A Delsarte–Yudin test of an eigenspace embedding of the Gosset graph as a ground state of 1/r⁴ on S⁶

N = 56 classical particles lie on the unit sphere in ℝ⁷, and r is the chord between two. The energy E sums 1/r⁴ over all 1540 pairs, and E₀ is its minimum. The candidate is the vertices of the Gosset graph, which is distance-regular with intersection array {27, 10, 1; 1, 10, 27}, projected on the eigenspace 9 of its adjacency matrix and normalized.

Bounds are rounded outwards (lower ones down, upper ones up).

A vertex has 27, 27, 1 others at graph distances 1, 2, 3. The eigenvalue equation for the inner products t_i at distance i reads 27t₁ = 9, 1 + 16t₁ + 10t₂ = 9t₁, 10t₁ + 16t₂ + t₃ = 9t₂, so they are 1/3, −1/3, −1. Their squares sum to 8 over all vertices, which confirms the dimension 56/8 = 7.

With t = x·y = 1 − r²/2, a pair has f(t) = 1/(2 − 2t)². The zonal polynomials of S⁶ are P₁ = t, P₂ = (7t² − 1)/6, P₃ = (3t³ − t)/2, P₄ = (33t⁴ − 18t² + 1)/16, P₅ = (143t⁵ − 110t³ + 15t)/48, P₆ = (143t⁶ − 143t⁴ + 33t² − 1)/32, … Decimals are calculated from unrounded values, and then rounded.
t | partners n | f | P₂ | P₃ | P₄ | P₅
−1 | 1 | 1/16 | 1 | −1 | 1 | −1
−1/3 | 27 | 9/64 | −1/27 | 1/9 | −1/27 | −23/729
1/3 | 27 | 9/16 | −1/27 | −1/9 | −1/27 | 23/729
So E/N = ½ Σ n f = 1219/128. The candidate's structure factors S_k = 1 + Σ n P_k are S₁ = 0, S₂ = 0, S₃ = 0, S₄ = 0, S₅ = 0, S₆ = 104/27, so it's a 5-design. Any configuration's S_k are sums of squares, and for h = Σ c_k P_k,
2E/N = 56c₀ − h(1) + Σ n (f − h) + Σ_(k≥1) c_k S_k.
A bound needs h ≤ f and c₁, c₂, … ≥ 0.

Equality needs h to touch f at each of the candidate's values of t, tangentially except at −1. That takes degree 4, which the design's strength covers. The divided differences of f at −1, −1/3, −1/3, 1/3, 1/3 are
order 0: 1/16, 9/64, 9/64, 9/16, 9/16
order 1: 15/128, 27/128, 81/128, 27/16
order 2: 9/64, 81/128, 405/256
order 3: 189/512, 729/512
order 4: 405/512
Newton's products expand as
t + 1 = 1 + P₁
(t + 1)(t + 1/3) = 10/21 + (4/3) P₁ + (6/7) P₂
(t + 1)(t + 1/3)² = 22/63 + (10/9) P₁ + (10/7) P₂ + (2/3) P₃
(t + 1)(t + 1/3)²(t − 1/3) = 8/189 + (8/27) P₁ + (152/231) P₂ + (8/9) P₃ + (16/33) P₄
So h = 733/1792 + (243/256) P₁ + (23031/19712) P₂ + (243/256) P₃ + (135/352) P₄. The slack f − h = (81/512)(t + 1)(t + 1/3)²(t − 1/3)²(6 − 5t)/(1 − t)² is nonnegative on [−1, 1).

Hence E₀/N ≥ (56c₀ − h(1))/2 = (56 × 733/1792 − 247/64)/2. Both slack sums vanish exactly on the candidate, so it is a ground state, and 9.52343 ≤ E₀/N ≤ 9.52344. Newton's products have no negative coefficient on P₁, P₂, …, so the proof works for every f with nonnegative derivatives: the candidate is universally optimal in Cohn and Kumar's sense.

Lower degrees give 6.6 (degree 1, contacts at −0.018), 7.8 (degree 2, contacts at −1, 0.111) and 9.29 (degree 3, contacts at −0.422, 0.297).